Casimir bounds for Cu₁₂ as a 12-site fragment of the simple cubic lattice

All 12 sites are Cu²⁺ (s = 1/2). H = Σ J Sᵢ·Sⱼ over 16 bonds (model values, cm⁻¹):
J = 20 on 1–2, 1–8, 2–3, 2–4, 2–9, 3–5, 4–5, 4–11, 5–6, 5–12, 7–8, 8–9, 8–10, 9–11, 10–11, 11–12
Bound E₀, the lowest of its 4096 energies, by splitting H into solvable pieces.

Bounds are rounded outwards (lower ones down, upper ones up). Gaps, the slack and its shares come from the printed numbers.

If H is a sum of pieces, E₀ is at least the sum of their lowest eigenvalues. S(A) sums the spins on the sites A, so S(A)² = Σ s(s+1) + 2Σ Sᵢ·Sⱼ. Two such spins of sizes a and b, coupled to c (written a ⊗ b → c), have S(A)·S(B) = [c(c+1) − a(a+1) − b(b+1)]/2. Images are under the 4 symmetries generated by (1 3)(4 9)(5 8)(6 7)(10 12) and (1 10)(2 11)(3 12).

Minimizing each bond, E₀ ≥ −16×20×(1/2)×(1/2 + 1) = −240. That would need S₂·S(1,3,4,9) = −4×0.75 = −3, below its minimum −1.5.

A star is a site with some of its neighbours. A linear program shares the couplings among stars:
  20 S₂·S(1,3,4,9) ≥ −20×(1/2)×(2 + 1) = −30; likewise S₁₁·S(4,9,10,12)
  20 S₅·S(3,4,6,12) ≥ −20×(1/2)×(2 + 1) = −30; likewise S₈·S(1,7,9,10)
So E₀ ≥ −2×30 − 2×30 = −120. Bicliques such as S(1,9)·S(2,8) gain nothing.

Any state's mean energy bounds E₀ from above. A collinear state with 2, 5, 8, 11 down satisfies every bond and gives −16×5 = −80. In a coupled state Sᵢ acts as gᵢS(A) (projection theorem), with g = 1 at first. Joining A to B adds the energy K times the product S(A)·S(B), where K = Σ J gᵢgⱼ over the bonds between them:
  Align S(1,7,9,10) to 2: g = 1/4.
  Align S(2,11) to 1: g = 1/2.
  Align S(3,4,6,12) to 2: g = 1/4.
  S(3,4,6,12) with S₅, 2 ⊗ 1/2 → 3/2: product (3.75 − 6 − 0.75)/2 = −1.5, K = 4×20×(1/4) = 20, energy −30; g scales by (6 − 1.5)/3.75 = 6/5 and −1/5.
  S(1,7,9,10) with S₈, 2 ⊗ 1/2 → 3/2: product (3.75 − 6 − 0.75)/2 = −1.5, K = 4×20×(1/4) = 20, energy −30; g scales by (6 − 1.5)/3.75 = 6/5 and −1/5.
  S(1,7,8,9,10) with S(3,4,5,6,12), 3/2 ⊗ 3/2 → 3: product (12 − 3.75 − 3.75)/2 = 2.25, K = 0, energy 0; g scales by 1/2 and 1/2.
  S(1,3…10,12) with S(2,11), 3 ⊗ 1 → 2: product (6 − 12 − 2)/2 = −4, K = 8×20×(3/20)×(1/2) = 12, energy −48.
So E₀ ≤ −2×30 − 48 = −108, with S = 2.

method | certified E₀ | relative gap to −115.88
16 bonds | ≥ −240.00 | 107%
+ 56 stars | ≥ −120.00 | 3.6%
+ 5 bicliques | ≥ −120.00 | 3.6%
+ mixtures of S(A)², S(B)², S(A)·S(B) on pairs, ≤ 6 connected sites, stars or bicliques (0.2 s) | ≥ −120.00 | 3.6%
SDP, ⟨O†O⟩ ≥ 0 for O linear in the spins (24 moments, <0.1 s) | ≥ −240.01 | 107%
SDP, O quadratic (440 moments, 0.2 s) | ≥ −116.70 | 0.71%
collinear | ≤ −80.00 | 31%
coupled | ≤ −108.00 | 6.8%
diagonalization (blocks ≤ 297, <0.1 s) | −115.89 to −115.88 | 0

Uncertified ⟨Sᵢ·Sⱼ⟩, averaged over images, in the ground state (coupled state in brackets): −0.373 (−0.300) on 1–2, −0.362 (−0.375) on 1–8, −0.347 (−0.300) on 2–4, −0.336 (−0.375) on 4–5, −0.398 (−0.375) on 5–6. The last split's slack, −115.88 + 120 = 4.12, divides among its pieces by how far their means in that state (from unrounded correlations) exceed their minima:
piece | mean | minimum | share with images
20 S₂·S(1,3,4,9) | −28.8 | −30 | 58%
20 S₅·S(3,4,6,12) | −29.14 | −30 | 42%

Diagonalization finds S = 2 for the ground state. It puts other total spins, led by 1, above −109.78, so at least 6.1 cm⁻¹ higher.